How much frustration a ferromagnet on a seven-coordinated tetragonal net survives, J = (−1, −1, J₃)

Spins 1/2 sit on an infinite seven-coordinated tetragonal net. Its 3D cell has four sites (A1 to A4), and A2(0,1,0) is A2 shifted by (0,1,0) cells. Each cell's 14 bonds form three symmetry classes:
class 1, J₁ = −1: A1–A2(0,1,0), A1–A2(1,1,0), A3–A4(0,0,−1), A3–A4(1,0,−1) (making chains)
class 2, J₂ = −1: A1–A3, A1–A3(−1,0,0), A1–A4, A1–A4(−1,0,0), A2–A3, A2–A3(−1,0,0), A2–A4, A2–A4(−1,0,0) (making one-dimensional strands)
class 3, J₃ > 0: A1–A2, A3–A4 (making dimers)
H = Σ J Sᵢ·Sⱼ counts each bond once, with ħ = 1. Bound J₃*, the largest J₃ at which the fully polarized state is a ground state.

Bounds are rounded outwards (lower ones down, upper ones up). Gaps and percentages come from the printed bounds.

Let p₁, p₂, p₃ average the singlet projector Π = 1/4 − S·S by class. A cell's energy exceeds the polarized state's by 4p₁ + 8p₂ − 2J₃p₃. Three spins obey aΠ₁₂ + bΠ₂₃ ≥ Π₁₃/(1/a + 1/b) for a, b > 0, like conductances in series. The path A1–A4–A2 spans a class-3 bond. Sharing each ferromagnetic coupling among that path's symmetry copies gives 2 to each of its two class-2 bonds. So J₃* ≥ 1/(2 × 1/2) = 1.

To test a magnon, tilt the spins by small angles proportional to u = 0, 0, 1, −1 on A1, A2, A3, A4, changing sign with each step along the third axis. A bond's Π is then proportional to (Δu)², and by class Σ(Δu)² is 0, 8 × 1² = 8 and 4. So J₃* ≤ 8/4 = 2.

Each of these optimized states lies below the polarized one for J₃ over its entry, by interval arithmetic.
state | J₃* ≤
two magnons over 3000 nearby relative positions, with Bloch phases (0°, 180°, 180°) per cell | 1.922
three magnons over 9000 nearby relative positions, with Bloch phases (0°, 0°, 180°) per cell | 1.970
four magnons over 12000 nearby relative positions, with Bloch phases (0°, 0°, 0°) per cell | 1.981
eight unentangled spins, repeated by (1,1,−1) (1,0,0) (0,1,1), with p₃ = 0.50 | 2.001
one 16-site cluster, repeated by (2,0,0) (1,1,−1) (0,1,1), with p₃ = 0.99 | 1.482
one 16-site cluster joined by four 4-site gates, repeated by (2,0,0) (1,1,−1) (0,1,1), with p₃ = 0.99 | 1.463

Spread the coefficients of 4p₁ + 8p₂ − 2J₃p₃ over a cluster to make an operator W, perhaps with added terms whose weights cancel over equivalent places. If W ≥ 0, then summing its symmetry copies shows that no state lies below the polarized one, so J₃* ≥ J₃. Here are six of 50 clusters tried with tuned weights, each the best trade-off of bound and simplicity in its size range, except IV, picked as a weaker contrast:
I, a class-2 bond with four of its ten neighbours: A1, A3, A2, A4, A2(0,1,0), A4(1,0,−1)
II, a class-2 bond with six of its ten neighbours: A1, A3, A2, A4, A4(0,0,−1), A2(1,1,0), A2(0,1,0), A4(1,0,−1)
III, a square with seven of its 16 neighbours: A1, A3, A4(0,0,−1), A3(−1,0,0), A2, A4, A4(−1,0,0), A1(1,0,0), A1(−1,0,0), A2(0,1,0), A2(1,1,0)
IV, a class-3 bond with four of its eight neighbours and six further sites: A1, A2, A3, A4, A3(−1,0,0), A4(−1,0,0), A4(0,0,−1), A3(−1,0,1), A1(1,0,0), A1(−1,0,0), A2(1,0,0), A2(−1,0,0)
V, A1 with its seven neighbours and five further sites: A1, A2, A2(0,1,0), A2(1,1,0), A1(0,1,0), A1(1,1,0), A2(1,2,0), A3(0,1,0), A4(0,1,0), A3, A4, A3(−1,0,0), A4(−1,0,0)
VI, A1 with its seven neighbours and seven further sites: A1, A2, A2(0,1,0), A2(1,1,0), A1(0,1,0), A1(1,1,0), A2(1,2,0), A3(0,1,0), A4(0,1,0), A3, A4, A3(−1,0,0), A4(−1,0,0), A1(1,0,0), A1(−1,0,0)
The table has the best J₃ at which a search by Newton's method certified each, to 0.001, with the number of free weights in brackets.
cluster | sites | equal weights | tuned weights | added pair terms | added four-site terms | gap relative to 1.463 | seconds
I | 6 | 1.180 | 1.181 (2) | 1.185 (3) | 1.190 (9) | 19% | 0.2
II | 8 | 1.226 | 1.229 (3) | 1.231 (7) | 1.235 (31) | 16% | 0.8
III | 11 | 1.159 | 1.234 (8) | 1.272 (19) | not run | 13% | 4
IV | 12 | 1.110 | 1.190 (3) | 1.205 (5) | not run | 18% | 2
V | 13 | 1.116 | 1.250 (7) | 1.268 (15) | not run | 13% | 11
VI | 15 | 1.050 | 1.261 (9) | 1.280 (21) | not run | 13% | 54

At J₃ = 1.26, number the sites of VI from 1 to 15 and share out these weights evenly:
Π, class 1, total 4: 2.7 over 1–3, 1–4; 0.8 over 3–15, 4–14; 0.5 over 5–7, 6–7
Π, class 2, total 8: 1.5 over 1–10, 1–11, 1–12, 1–13; 1.49 over 2–10, 2–11, 2–12, 2–13; 2.51 over 3–8, 3–9, 4–8, 4–9; 2.5 over 5–8, 5–9, 6–8, 6–9; 0 over 10–14, 11–14, 12–15, 13–15
Π, class 3, total −2.52: −0.74 over 1–2; −1.24 over 3–5, 4–6; −0.34 over 8–9; −0.2 over 10–11, 12–13
Interval Cholesky factorization proves W ≥ 0.00029 outside the polarized multiplet, where it vanishes, so J₃* ≥ 1.26. The table's 1.261 comes from a separate certificate at that J₃, with the weights tuned to seven decimals.

The best lower bound is the table's entry for VI with added pair terms, whose certificate isn't printed. So 1.280 ≤ J₃* ≤ 1.463. Cluster VI closes 60% of the distance from 1 to 1.463. The softest single magnon found would put the threshold at 2.000, which the state of one 16-site cluster joined by four 4-site gates proves too high by at least 0.537.